Temple and Schur bounds for Cu₅ as a strip of 3 edge-sharing triangles

All 5 sites are Cu²⁺ (s = 1/2). H = Σ J Sᵢ·Sⱼ over 7 bonds (model values, cm⁻¹):
J = 80 on 2–4
J = 60 on 1–3, 3–5
J = 30 on 4–5
J = 25 on 1–2
J = −10 on 2–3
J = −8 on 3–4
Bound E(S), the lowest energy of total spin S, and find the ground state's spin.

Bounds are rounded outwards (lower ones down, upper ones up), and the squared elements w and the terms of Schur's sum are rounded up. Errors and differences come from the printed numbers.

With S(…) summing spins, H is H₀ = 60 S(1,5)·S₃ + 80 S₂·S₄ plus V = 25 S₁·S₂ − 10 S₂·S₃ − 8 S₃·S₄ + 30 S₄·S₅. If S(1,5), S(1,3,5) and S(2,4) have spins a, b and c, H₀ has Kambe's levels ε = −30 a(a+1) + 30 b(b+1) + 40 c(c+1) − 82.5. Piece by piece,
  25 S₁·S₂ ≥ −25×(1/2)×(1/2 + 1) = −18.75
  −10 S₂·S₃ ≥ −10×(1/2)×(1/2) = −2.5
  −8 S₃·S₄ ≥ −8×(1/2)×(1/2) = −2
  30 S₄·S₅ ≥ −30×(1/2)×(1/2 + 1) = −22.5
So V ≥ −18.75 − 2.5 − 2 − 22.5 = −45.75.

By Weyl, a sector's nth level is at least its nth ε − 45.75; ρ is this bound for n = 2. Its first Kambe state has ⟨H⟩ = η ≥ E, where each bond of V adds J × projection factors × the dot product of the groups it joins. V's squared elements w to other states follow from 6j symbols, and only nonzero ones are listed. Temple gives E ≥ η − Σw/(ρ − η) if η < ρ. The Schur complement gives E ≥ L if L < ρ and Σ w/(ε − 45.75 − L) ≤ η − L.

S = 1/2, 5 multiplets: (a, b, c) = (1, 1/2, 0) at ε = −120, (0, 1/2, 0) at −60, (1, 1/2, 1) at −40, (0, 1/2, 1) at 20, …
  η = −120 + 0 + 0 + 0 + 0 = −120, and ρ = −105.75.
  To (1, 1/2, 1) at −40: w = (2×25 + 10 − 8 − 2×30)²×1/48 < 1.3334
  To (0, 1/2, 1) at 20: w = (25 + 30)²×1/16 < 189.07
  To (1, 3/2, 1) at 50: w = (25 + 2×10 − 2×8 − 30)²×1/24 < 0.041667
  Temple: E ≥ −120 − 190.445067/14.25 ≥ −133.37.
  Schur: L = −122.01 works, as 1.3334/36.26 + 189.07/96.26 + 0.041667/126.26 ≤ 0.0368 + 1.9642 + 0.0004 = 2.0014 ≤ 2.01.

S = 3/2, 4 multiplets: (a, b, c) = (1, 1/2, 1) at ε = −40, (1, 3/2, 0) at −30, (0, 1/2, 1) at 20, (1, 3/2, 1) at 50.
  η = −40 + 25×(2/3)×(1/2)×(1/2) − 10×(1/2)×(−1/3)×(1/2) − 8×(−1/3)×(1/2)×(1/2) + 30×(1/2)×(2/3)×(1/2) = −88/3, between −29.334 and −29.333, and ρ = −75.75.
  To (1, 3/2, 0) at −30: w = (25 + 2×10 − 2×8 − 30)²×1/48 < 0.02084
  To (0, 1/2, 1) at 20: w = (25 − 30)²×1/48 < 0.5209
  To (1, 3/2, 1) at 50: w = (25 + 2×10 + 2×8 + 30)²×5/144 < 287.6
  Temple fails, as η ≥ ρ.
  Schur: L = −75.76 works, as 0.02084/0.01 + 0.5209/50.01 + 287.6/80.01 ≤ 2.084 + 0.011 + 3.595 = 5.69 ≤ 46.426.

Diagonalization certifies −121.28808 ≤ E(1/2) ≤ −121.28807. Errors from that upper end, relative to η − E ≈ −120 + 121.28807 = 1.28807, with Schur and Ritz keeping the lowest Kambe states exactly:
  Weyl: ≥ −165.75 (3452%)
  Temple: ≥ −133.37 (938%)
  1 state: ≥ −122.01 (56%), ≤ −120 (100%)
  2 states: ≥ −122.01 (56%), ≤ −120.00 (100%)
  3 states: ≥ −122.00 (55%), ≤ −120.02 (98.4%)
  4 states: ≥ −121.28809 (<0.01%), ≤ −121.28803 (<0.01%)
Second-order perturbation theory, −120 − 1.3334/80 − 189.07/140 − 0.041667/170 ≈ −121.367, is too low by 6.1% of η − E.

For other spins Weyl gives E(5/2) ≥ 4.25 from (1, 3/2, 1). So S = 1/2 is lowest, by between −75.76 + 121.28807 = 45.52807 and −29.333 + 121.28808 = 91.95508 cm⁻¹.